Frustrating spins 3/2 on a 7-site fragment of the face-centred cubic lattice

All 7 sites have spin s = 3/2. H = Σ J Sᵢ·Sⱼ over 12 bonds:
J = 1 on 1–2, 1–4, 2–3, 2–5, 3–7, 5–6
J = x on 2–4, 2–6, 2–7, 4–6, 4–7, 6–7
As x rises from 0, bound the first point x* at which the ground state's total spin changes.

Bounds are rounded outwards (lower ones down, upper ones up), and the intercepts and slopes of the states' lines are rounded up. Percentages come from the printed bounds.

Write H = A + xB. For x ≤ 0, Lieb–Mattis applies to the sublattices {1,3,5} and {2,4,6,7}, of spins 3×3/2 = 9/2 and 4×3/2 = 6, so S = 3/2. Let E be the lowest energy with S = 3/2, and F that of the other 10 sectors. Certified diagonalization (0.3 s) gives, at x = 0:
S | multiplets | energy ≥ | slope ⟨B⟩ ≤
1/2 | 210 | −16.307 | 4.992
3/2 | 364 | −17.210 | 11.288
5/2 | 426 | −15.960 | 11.505
7/2 | 400 | −14.284 | 11.491
9/2 | 315 | −12.180 | 11.251
The 6 sectors left out have energy ≥ −9.638.

Split B into solvable pieces, with S(…) summing spins:
  0.5 S(2,4,6,7)² ≥ 0
Subtract the squares' s(s+1) terms, 2×3.75 = 7.5. So B ≥ −7.5. By Weyl, F ≥ −16.307 − 7.5x while E's state at x = 0 gives E ≤ −17.209 + 11.288x, so x* ≥ 0.902/18.788 ≥ 0.0480.

E and F are concave, so they lie above their chords and below their states' lines ⟨A⟩ + x⟨B⟩. The spin holds while one of E's lines is under F's chords, and has changed once one of F's lines is under E's chords. A coarse scan first finds the spin changed at x = 0.5, so start there.
x = 0.5: E ≥ −15.042 with line −13.536 − 3.01x, and F ≥ −15.416 (S = 1/2) with line −14.534 − 1.761x.
  −17.209 + 11.288x minus F's chord is −0.902 at 0 and 3.851 at 0.5, so x* ≥ 0.5×0.902/4.753 ≥ 0.094.
  −14.534 − 1.761x minus E's chord is 2.676 at 0 and −0.3725 at 0.5, so x* ≤ 0.5×2.676/3.0485 ≤ 0.44.
x = 0.3: E ≥ −14.601 with line −14.565 − 0.115x, and F ≥ −15.284 (S = 1/2) with line −15.562 + 0.931x.
  −17.209 + 11.288x minus F's chord is −0.902 at 0 and 1.4614 at 0.3, so x* ≥ 0.3×0.902/2.3634 ≥ 0.114.
  −15.562 + 0.931x minus E's chord is 1.648 at 0 and −0.6817 at 0.3, so x* ≤ 0.3×1.648/2.3297 ≤ 0.213.
x = 0.15: E ≥ −15.616 with line −17.079 + 9.764x, and F ≥ −15.648 (S = 1/2) with line −16.195 + 3.657x.
  −17.079 + 9.764x minus F's chord is −0.772 at 0 and 0.0336 at 0.15, so x* ≥ 0.15×0.772/0.8056 ≥ 0.1437.
  −16.195 + 3.657x minus E's chord is 1.015 at 0 and −0.03045 at 0.15, so x* ≤ 0.15×1.015/1.04545 ≤ 0.1457.
x = 0.145: E ≥ −15.6641 with line −17.0905 + 9.8382x, and F ≥ −15.6657 (S = 1/2) with line −16.2047 + 3.7181x.
  −17.0905 + 9.8382x minus F's chord is −0.7835 at 0 and 0.001739 at 0.145, so x* ≥ 0.145×0.7835/0.785239 ≥ 0.1446.
  −16.2047 + 3.7181x minus E's chord is 1.0053 at 0 and −0.0014755 at 0.145, so x* ≤ 0.145×1.0053/1.0067755 ≤ 0.1448.

So 0.1446 ≤ x* ≤ 0.1448. The width is 0.14% of the lower end, and Weyl's bound reached 33% of that end. To first order in x, S = 1/2 would cross at (−16.307 + 17.21)/(11.288 − 4.992) ≈ 0.143. Classical spins start to cant near 0.125. Further diagonalization finds a ground state with S = 1/2 at x = 0.146 and 0.5; S = 3/2 at x = 1, 1.5 and 2; S = 5/2 at x = 3, 5 and 10.